Closing an energy window from both sides: 9 electrons in 8 orbitals of H₃C···Cl···SiH₃ with Cl 2.01 Å from C and 2.82 Å from Si

The reacting complex H₃C···Cl···SiH₃, with Cl 2.01 Å from C and 2.82 Å from Si, in a straight line. Bond lengths in Å: C–H3, C–H5 1.08. We keep 9 electrons in 8 localized ROHF/cc-pVDZ orbitals of the doublet, and freeze the other 34. Filled in the mean field: 1 = σ(C–H5), 2 = σ(C–H3), 3 = σ(Cl–C), 4 = p(Cl). Half filled: 5 = sp(Si). Empty: 6 = σ*(Cl–C), 7 = σ*(C–H3), 8 = σ*(C–H5).

H = Σ h_pq E_pq + ½ Σ (pq|rs)(E_pq E_rs − δ_qr E_ps), where E_pq = a_p†a_q + b_p†b_q, and a and b annihilate up and down electrons. Our bounds are for this finite model, defined by these rounded integrals, with h_pq = h_qp, (pq|rs) = (qp|rs) = (rs|pq) and all others zero. Repulsion integrals under 15 were replaced by their mean field. All energies are in millihartree.
h11 = −3487, h22 = −3482, h33 = −3486, h44 = −2881, h55 = −1732, h66 = −3024, h77 = −2574, h88 = −2578, h12 = −156, h13 = −89, h14 = −28, h15 = −3, h16 = 82, h17 = −59, h18 = −339, h23 = −89, h24 = 14, h25 = −3, h26 = 82, h27 = −341, h28 = −59, h35 = −218, h36 = 118, h37 = −47, h38 = −47, h56 = 441, h57 = −2, h58 = −2, h67 = −24, h68 = −24, h78 = 19
(11|11) = 707, (11|22) = 413, (11|33) = 334, (11|44) = 219, (11|55) = 142, (11|66) = 395, (11|77) = 415, (11|88) = 636, (22|22) = 707, (22|33) = 334, (22|44) = 217, (22|55) = 142, (22|66) = 395, (22|77) = 636, (22|88) = 415, (33|33) = 528, (33|44) = 413, (33|55) = 211, (33|66) = 464, (33|77) = 329, (33|88) = 329, (44|44) = 523, (44|55) = 231, (44|66) = 354, (44|77) = 214, (44|88) = 217, (55|55) = 382, (55|66) = 211, (55|77) = 141, (55|88) = 141, (66|66) = 481, (66|77) = 391, (66|88) = 391, (77|77) = 628, (77|88) = 415, (88|88) = 628
(12|12) = 16, (16|16) = 24, (17|17) = 20, (18|18) = 152, (26|26) = 24, (27|27) = 152, (28|28) = 20, (34|34) = 25, (35|35) = 21, (36|36) = 123, (56|56) = 36, (67|67) = 21, (68|68) = 21, (78|78) = 20
(11|12) = 19, (11|27) = 94, (11|28) = 29, (11|35) = 54, (11|36) = −101, (11|38) = 23, (11|56) = −77, (11|67) = 27, (22|12) = 19, (22|17) = 29, (22|18) = 94, (22|35) = 54, (22|36) = −101, (22|37) = 23, (22|56) = −77, (22|68) = 27, (33|13) = 21, (33|16) = −26, (33|18) = 62, (33|23) = 21, (33|26) = −26, (33|27) = 62, (33|35) = 42, (33|36) = 28, (33|56) = −61, (33|78) = −15, (44|16) = −16, (44|18) = 22, (44|26) = −15, (44|27) = 22, (44|36) = 104, (44|56) = −20, (55|35) = −38, (55|36) = 24, (55|56) = 48, (66|13) = 16, (66|16) = −17, (66|18) = 90, (66|23) = 16, (66|26) = −17, (66|27) = 90, (66|35) = 47, (66|36) = −37, (66|56) = −71, (77|17) = 21, (77|18) = 97, (77|35) = 53, (77|36) = −101, (77|37) = 19, (77|56) = −76, (77|68) = 21, (88|27) = 97, (88|28) = 21, (88|35) = 53, (88|36) = −101, (88|38) = 18, (88|56) = −76, (88|67) = 21
(12|17) = 15, (12|28) = 15, (13|16) = −16, (16|68) = 19, (17|78) = 17, (18|27) = 40, (18|35) = 16, (18|36) = −38, (18|56) = −22, (23|26) = −16, (26|67) = 19, (27|35) = 16, (27|36) = −38, (27|56) = −22, (28|78) = 17, (34|46) = 17, (35|36) = −28, (35|56) = −24, (36|56) = 30

We want a narrow window on the energy E of the lowest doublet. Is the lower bound or the trial state more at fault? The variational 2-RDM (two-electron reduced density matrix) lower bound, or bootstrap, is a semidefinite program. Its unknowns are the one- and two-body moments (expectation values), and it minimizes ⟨H⟩ under conditions that the true state meets. The moments that it finds, the minimizer, need not be those of any state. They can be taken real, and averaged over spin rotations. For an open shell, averaging over rotations makes the program smaller but the bound weaker. We start with the sum rules ⟨N⟩ = 9, ⟨E_pq N⟩ = 9⟨E_pq⟩ and ⟨S²⟩ = ¾, and with ⟨O†O⟩ ≥ 0 for every O that removes two electrons (the P condition), adds two (Q) or moves one (G). At each step we try further conditions, going on to larger ones, up to a limit, if none gains much. We shortlist them by their results, and from that list keep the cheapest that gains at least three quarters as much as the best. We then try some larger trial states, and take the smallest that would gain more than that condition did. As if full CI were out of reach, we allow at most 1999 coefficients.

For orbital 1, say, α1 = a1†a1, β1 = b1†b1, α1′ = 1 − α1, n1 = E11, m1 = 2 − n1, q1 = n1 − 1, S1 is its spin, and z1, s1 and d1 project on zero, single and double occupation. A configuration lists the number of electrons in each orbital. The upper bound comes from a cheap configuration-interaction (CI) trial state, here CI in the configurations 22221000, 22021200, 20221020, 02221002, 21121110, 12121101, 11221011, 22121100, 22120200 and 21220110, at −16920.191. Its main configurations, with their weights rounded down, are 22221000 96.5%, 22021200 1.1%, 02221002 0.67%, 20221020 0.67%, 22121100 0.44%, 22120200 0.11%. We start from the minimizer's likeliest configuration, and add others, now and later, in order of their gains in perturbation theory. Numbers are computed in floating point unless they are called proved. Proved bounds are rounded outwards. Unproved energies and gains can be off by 1 in their last digit, as we round them so that they add up. Working uses the printed numbers, an expectation value given without working uses the unrounded moments, and a 0 may be a small number rounded.

Step 1. P, Q and G give −16930.997, which leaves a gap of 10.806. We show a few of the moments, rounded, in units of 10⁻⁴. We mostly pick ones that differ a lot from the trial state's, or that a test below depends on.
moment | meaning | trial state | minimizer
d8 | σ*(C–H5) doubly occupied | 67 | 86
m3n6 | holes in σ(Cl–C) times electrons in σ*(Cl–C) | 564 | 803
S3·S5 | spin correlation of σ(Cl–C) and sp(Si) | −33 | −118
S5·S6 | spin correlation of sp(Si) and σ*(Cl–C) | −8 | −66
S5·S8 | spin correlation of sp(Si) and σ*(C–H5) | 0 | 43
E63 | an electron from σ(Cl–C) to σ*(Cl–C) | −245 | −254
E63² | a pair from σ(Cl–C) to σ*(Cl–C) | −2137 | −2419
Against the trial state, the minimizer changes the terms of H that move no electrons by +18.19. Among the others, it saves most on moving an electron from σ(Cl–C) to σ*(Cl–C) (−3.88), then a pair from σ(Cl–C) to σ*(Cl–C) (−3.47), then a pair from σ(C–H3) to σ*(C–H3) (−2.51).

Erdahl's T1 condition is ⟨O†O + OO†⟩ ≥ 0 for any sum O of products of three annihilators. The three-body terms cancel. T2 is like T1, but for products of a creator followed by two annihilators. The negative eigenvalues of the whole T1 matrix, over spin orbitals, add up to −2257 in those units, with most weight on products of the orbitals 356 (12%), 257 (5%), 158 (5%) and 267 (5%). Those of T2 add up to −10004, led by 6†56 (4%), 6†36 (4%), 3†36 (3%) and 3†35 (3%).

To find the numbered tests, we scan thousands of simple inequalities at the minimizer, and pick a few that it breaks, favouring short ones with a large estimated gain.

(1) An odd number of electrons in σ(Cl–C), sp(Si) and σ*(Cl–C) leaves a net spin. With Y = m3 − q5 − n6 and T = S3 + S5 + S6, Y + 2Tz is odd, so its square is at least 1, and averaging over rotations gives 3Y² + 4T² ≥ 3.
⟨Y²⟩ = ⟨1 + m3 + n6 + 2 z3 − s5 + 2 d6 − 2 m3q5 − 2 m3n6 + 2 q5n6⟩ = 10000 + 432 + 472 + 2(182) − 9922 + 2(208) − 2(44) − 2(803) + 2(−23) = 22
⟨T²⟩ = ⟨¾ s3 + ¾ s5 + ¾ s6 + 2 S3·S5 + 2 S3·S6 + 2 S5·S6⟩ = ¾(69) + ¾(9922) + ¾(55) + 2(−118) + 2(2) + 2(−66) = 7170.5
⟨3Y² + 4T² − 3⟩ = 3(22) + 4(7170.5) − 30000 = −1252, which is impossible. The trial state gives 0.

(2) The spin of sp(Si) can couple to σ*(C–H5) only while that holds one electron, and S5·S8 is −¾ in a singlet and ¼ in a triplet. So S5·S8 ≤ ¼ s8.
⟨¼ s8 − S5·S8⟩ = ¼(35) − 43 ≈ −34, which is impossible. The trial state gives 5.2.

Braces limit O to some orbitals. Three sets in braces give the orbitals for each of O's three factors. We can ask that a few orbitals have a positive reduced density matrix, with only the electron numbers and spins that the other orbitals can complete. Its higher moments are new unknowns, shared with any other condition on those orbitals.
A condition's cost is its number of Lagrange multipliers: one for an equation or inequality, and r(r + 1)/2 for each spin block with r rows, which makes 6304 for P, Q and G. Its least eigenvalue is that of its matrix at the current minimizer, in the moments' units, with a row for each distinct product of operators. Its gain is the rise in the bound when we add it and solve again. A density matrix has a row for each allowed state. Higher moments are chosen to make the least eigenvalue as large as possible, even where kept conditions share them.
To search for good orbitals for a type of condition, we estimate the gains of many choices, solve with up to three of the most promising, and list the best. Other candidates may just take the orbitals of a numbered test. In all we solve with 8 conditions, and list 6.
condition | cost | least eigenvalue | gain
density matrix of {5,8} | 15 | −17 | 0.049
(2) for every choice of orbitals | 56 | – | 0.274
density matrix of {3,5,6} | 105 | −5.3 | 2.125
T2 on {2,3,5,6}†{3,5}{5,6} | 484 | −83 | 1.673
T1 on {3,4,5,6,8} | 875 | −52 | 1.479
density matrix of {3,5,6,7} | 944 | −1.4 | 2.575
We keep the density matrix of {3,5,6}, and the gap falls to 8.681.

We can also lower the upper bound. The trial state has 24 coefficients, one for each spin-adapted configuration, and we try some with more.
trial state | coefficients | fall in energy
CI with a fixed number of electrons in each group of orbitals (2 in {1,8}, 2 in {2,7}, 2 in {3,6}, 2 in {4}, 1 in {5}) | 76 | −0.241
CISD (up to two electrons moved from 22221000) | 278 | 3.617
CI with at most one singly occupied orbital | 280 | −5.546
multireference CISD (up to two electrons moved from 22221000, 22021200 or 02221002) | 657 | 4.921
We move to CISD (up to two electrons moved from 22221000), at −16923.808, and the gap falls to 5.064.

Step 2.
moment | meaning | trial state | minimizer
m1n8 | holes in σ(C–H5) times electrons in σ*(C–H5) | 297 | 373
m2n6 | holes in σ(C–H3) times electrons in σ*(Cl–C) | 25 | 192
m2n7 | holes in σ(C–H3) times electrons in σ*(C–H3) | 299 | 375
n6n7 | electrons in σ*(Cl–C) times electrons in σ*(C–H3) | 15 | 174
E72² | a pair from σ(C–H3) to σ*(C–H3) | −1618 | −1770

The negative eigenvalues of T1 add up to −1848, led by 138 (6%), 237 (6%), 168 (6%) and 267 (6%). Those of T2 add up to −8090, led by 6†37 (2%), 6†38 (2%), 6†18 (2%) and 6†27 (2%).

(3) This tests the amplitude for moving a pair from σ(C–H5) to σ(C–H3) with the T1 operators u = a1b1a8, v = a2b2a8 and w = a3b3a8, writing (u,v) for ⟨u†v + vu†⟩.
(u,u) = ⟨α1β1α8 + α1′β1′α8′⟩ = ⟨½ n8 + z1 − ½ m1n8⟩ = ½(200) + 92 − ½(373) = 5.5
(v,v) = ⟨α2β2α8 + α2′β2′α8′⟩ = ⟨½ n8 + z2 − ½ m2n8⟩ = ½(200) + 93 − ½(68) = 159
(w,w) = ⟨α3β3α8 + α3′β3′α8′⟩ = ⟨½ n8 + z3 − ½ m3n8⟩ = ½(200) + 157 − ½(156) = 179
(u,v) = ⟨a2†b2†b1a1⟩ = ⟨½ E21²⟩ = ½(95) = 47.5
(u,w) = ⟨a3†b3†b1a1⟩ = ⟨½ E31²⟩ = ½(53) = 26.5
(v,w) = ⟨a3†b3†b2a2⟩ = ⟨½ E32²⟩ = ½(54) = 27
For O = 9u − 2v − w, (O,O) = 81(5.5) + 4(159) + 179 − 36(47.5) − 18(26.5) + 4(27) = −818.5, which is impossible. The trial state gives 338.

(4) This tests the amplitude for moving a pair from σ*(C–H3) to σ*(C–H5) with the T2 operators u = b8†a2a7, v = b3†a2a7 and w = b7†a2a8.
(u,u) = ⟨α2α7β8′ + α2′α7′β8⟩ = ⟨½ n7 − ¼ m2n7 + ¼ m2n8 − ¼ n7n8 + ⅓ S2·S7 + ⅓ S2·S8 + ⅓ S7·S8⟩ = ½(201) − ¼(375) + ¼(68) − ¼(65) + ⅓(−16) + ⅓(0) + ⅓(−1) ≈ 1.8
(v,v) = ⟨α2β3′α7 + α2′β3α7′⟩ = ⟨½ m2 − ¼ m2m3 − ¼ m2n7 + ¼ m3n7 + ⅓ S2·S3 + ⅓ S2·S7 + ⅓ S3·S7⟩ = ½(211) − ¼(164) − ¼(375) + ¼(156) + ⅓(−3) + ⅓(−16) + ⅓(0) ≈ 3.4
(w,w) = ⟨α2β7′α8 + α2′β7α8′⟩ = ⟨½ n8 + ¼ m2n7 − ¼ m2n8 − ¼ n7n8 + ⅓ S2·S7 + ⅓ S2·S8 + ⅓ S7·S8⟩ = ½(200) + ¼(375) − ¼(68) − ¼(65) + ⅓(−16) + ⅓(0) + ⅓(−1) ≈ 155
(u,v) = ⟨b8†b3α2′ − b8†b3α7⟩ = ⟨⅓ E83m2 − ⅓ E83n7 − ⅙ E82E23 − ⅙ E73E87⟩ = ⅓(−17) − ⅓(5) − ⅙(−4) − ⅙(1) ≈ −6.8
(u,w) = ⟨−a8†b8†b7a7⟩ = ⟨−½ E87²⟩ = −½(80) = −40
(v,w) = ⟨−a7†b7†b3a8⟩ = ⟨−½ E73E78⟩ = −½(−1) = 0.5
For O = 4u + 2v + w, (O,O) = 16(1.8) + 4(3.4) + 155 + 16(−6.8) + 8(−40) + 4(0.5) ≈ −229, which is impossible. The trial state gives 92.

We solve with 14 conditions, and list 9.
condition | cost | least eigenvalue | gain
T1 on {8}{1,2,3}{1,2,3} | 51 | −11 | 0.215
T2 on {3,7,8}†{2}{7,8} | 99 | −13 | 0.096
T2 on {2,3,7} | 423 | −10 | 0.082
density matrix of {3,5,6,7} | 944 | −0.86 | 0.450
density matrix of {2,3,6,7} | 944 | −1.0 | 0.813
density matrix of {1,2,3,8} | 944 | −0.55 | 0.778
T2 on {1,2,6,7,8}†{1,2}{1,2,7,8} | 2155 | −29 | 0.553
T1 on {1,2,3,6,7,8} | 2695 | −55 | 1.966
T2 on {1,2,5,6,7,8}†{7,8}{1,2,3,7,8} | 5559 | −32 | 0.815
We keep T1 on {1,2,3,6,7,8}, and the gap falls to 3.098.

trial state | coefficients | fall in energy
the same CI with 20021220, 02021202 and 00221022 added | 281 | 0.849
the same CI with 20021220, 02021202, 00221022, 11021211, 20121120, 02121102, 10121121 and 01121112 added | 300 | 1.258
CI with at most three singly occupied orbitals | 1400 | −4.384
CISDTQ (up to four electrons moved from 22221000) | 1835 | 1.634
The condition gained more, so the trial state stays.

Step 3.
moment | meaning | trial state | minimizer
m3 | holes in σ(Cl–C) | 358 | 418
n6 | electrons in σ*(Cl–C) | 380 | 448
n6n8 | electrons in σ*(Cl–C) times electrons in σ*(C–H5) | 15 | 65
E63² | a pair from σ(Cl–C) to σ*(Cl–C) | −2170 | −2323
E72² | a pair from σ(C–H3) to σ*(C–H3) | −1618 | −1727
Against the trial state, the minimizer changes the terms of H that move no electrons by +8.13. Among the others, it saves most on moving a pair from σ(Cl–C) to σ*(Cl–C) (−1.88), then a pair from σ(C–H3) to σ*(C–H3) (−1.65), then a pair from σ(C–H5) to σ*(C–H5) (−1.65).

The negative eigenvalues of T1 add up to −499, led by 356 (10%), 158 (8%), 257 (8%) and 168 (5%). Those of T2 add up to −2061, led by 5†36 (4%), 5†18 (3%), 5†27 (3%) and 6†56 (3%).

T2′ extends T2 by letting each of its two squares add its own single annihilators, on any of the same orbitals, to O.
We solve with 12 conditions, and list 9.
condition | cost | least eigenvalue | gain
density matrices of {1,3,6,8} and {2,3,6,7} | 1888 | −0.20 | 0.405
T2 on {1,2,6,7,8}†{5,6}{2,3,5,6} | 2155 | −19 | 0.049
T2 on {1,3,6,8} | 2380 | −4.7 | 0.042
T2 on {1,2,5,6,7,8}†{7,8}{1,2,3,7,8} | 5559 | −15 | 0.022
T1 on {3,5,6,7}{1,2,3,6,7,8}{1,2,5,6,7,8} | 6055 | −30 | 0.403
T1 on {1,2,3,5,6,7,8} | 6958 | −30 | 0.519
all of T1 | 15792 | −30 | 0.568
T2′ on {1,2,3,5,6,7,8}†{5,6,8}{1,2,3,6} | 18403 | −44 | 0.343
T2 on {1,2,3,5,6,7,8}†{1,5,6,7}{1,2,3,6,8} | 39018 | −38 | 0.468
The last addition has cut the gain of T2 on {1,2,5,6,7,8}†{7,8}{1,2,3,7,8} from 0.815 to 0.022. We keep T1 on {1,2,3,5,6,7,8}, and the gap falls to 2.579.

trial state | coefficients | fall in energy
the same CI with 20021220, 02021202, 00221022, 11021211, 20121120, 02121102, 10121121 and 01121112 added | 300 | 1.258
multireference CISD (up to two electrons moved from 22221000 or 22021200) | 470 | 0.806
multireference CISD (up to two electrons moved from 22221000, 22021200 or 20221020) | 657 | 1.306
CISDT (up to three electrons moved from 22221000) | 984 | 0.339
We move to the same CI with 20021220, 02021202, 00221022, 11021211, 20121120, 02121102, 10121121 and 01121112 added, at −16925.066, and the gap falls to 1.321.

Step 4.
moment | meaning | trial state | minimizer
n6 | electrons in σ*(Cl–C) | 409 | 439
m1m2 | holes in σ(C–H5) times holes in σ(C–H3) | 14 | 43
m1n7 | holes in σ(C–H5) times electrons in σ*(C–H3) | 17 | 43
m2n8 | holes in σ(C–H3) times electrons in σ*(C–H5) | 17 | 43
E63² | a pair from σ(Cl–C) to σ*(Cl–C) | −2264 | −2312

The negative eigenvalues of T1 add up to −51, led by 148 (10%), 247 (10%), 466 (7%) and 488 (5%). Those of T2 add up to −453, led by 8†18 (4%), 7†27 (3%), 1†48 (3%) and 6†18 (3%).

(5) An odd number of electrons in σ(C–H5), σ(C–H3), σ*(C–H3) and σ*(C–H5) leaves a net spin. With Y = m1 + m2 − n7 − n8 − 1 and T = S1 + S2 + S7 + S8, Y + 2Tz is odd, so 3Y² + 4T² ≥ 3.
⟨Y²⟩ = ⟨1 − m1 − m2 + 3 n7 + 3 n8 + 2 z1 + 2 z2 + 2 d7 + 2 d8 + 2 m1m2 − 2 m1n7 − 2 m1n8 − 2 m2n7 − 2 m2n8 + 2 n7n8⟩ = 9979
⟨T²⟩ = ⟨¾ s1 + ¾ s2 + ¾ s7 + ¾ s8 + 2 S1·S2 + 2 S1·S7 + 2 S1·S8 + 2 S2·S7 + 2 S2·S8 + 2 S7·S8⟩ = 7
⟨3Y² + 4T² − 3⟩ = 3(9979) + 4(7) − 30000 = −35, which is impossible. The trial state gives 17. Mixing in 35/52 ≈ 67% of the trial state would repair it, so alone it can close at most that much of the gap.

Three-positivity is ⟨O†O⟩ ≥ 0 for every O with terms of degree one and three, with the three-body moments as new unknowns.
We solve with 7 conditions, and list 6.
condition | cost | least eigenvalue | gain
(5) alone | 1 | – | 0.016
density matrix of {1,3,6,8} | 944 | −0.07 | 0.054
density matrix of {1,2,7,8} | 944 | −0.12 | 0.067
all of T1 | 15792 | −3.8 | 0.049
three-positivity on {1,2,3,6,8} | 21330 | −4.3 | 0.126
T2 on {1,2,3,6,7,8} | 27531 | −4.5 | 0.141
We keep three-positivity on {1,2,3,6,8}, and the gap falls to 1.195.

trial state | coefficients | fall in energy
the same CI with 20120220, 02120202 and 12021201 added | 304 | 0.103
the same CI with 20120220, 02120202, 12021201, 20022120, 02022102, 11121111, 21021210 and 10220121 added | 324 | 0.220
multireference CISD (up to two electrons moved from 22221000, 22021200 or 20221020) | 657 | 0.048
CISDTQ (up to four electrons moved from 22221000) | 1835 | 0.376
We move to the same CI with 20120220, 02120202, 12021201, 20022120, 02022102, 11121111, 21021210 and 10220121 added, at −16925.286, and the gap falls to 0.975.

We stop here, as the conditions' gains have become small next to their total so far.

These four additions cost 31088. Leaving out each addition in turn would lose 0.525, 0.000, 0.357 and 0.126. So T1 on {1,2,3,6,7,8} could now be dropped. For comparison, with the last trial state, P, Q and G would leave 1.591 with all of T1 at a cost of 15792, or 0.288 with all of T2′ at a cost of 164856.

For the member of the multiplet with Sz = S, which S₊ annihilates, instead of the average over rotations, P, Q and G alone would cost 18200 and leave an energy gap of 3.006.

For the conditions that we kept, the Lagrange multipliers write H as a constant plus terms with nonnegative expectation values (a sum-of-squares certificate, too long to print). Rounding them and the trial state, checking in exact arithmetic and rounding the result outwards proves −16926.261 ≤ E ≤ −16925.286.
Evaluating the certificate in the trial state shows where the remaining gap is, rounded so as to add up: 0.025 in P, 0.051 in Q, 0.526 in G, 0.050 in the density matrix of {3,5,6}, 0.239 in T1 on {1,2,3,5,6,7,8} and 0.084 in three-positivity on {1,2,3,6,8}. The other condition has under 0.001. Full CI, which is affordable here, gives −16925.456, so 0.170 of the gap is the trial state's own error.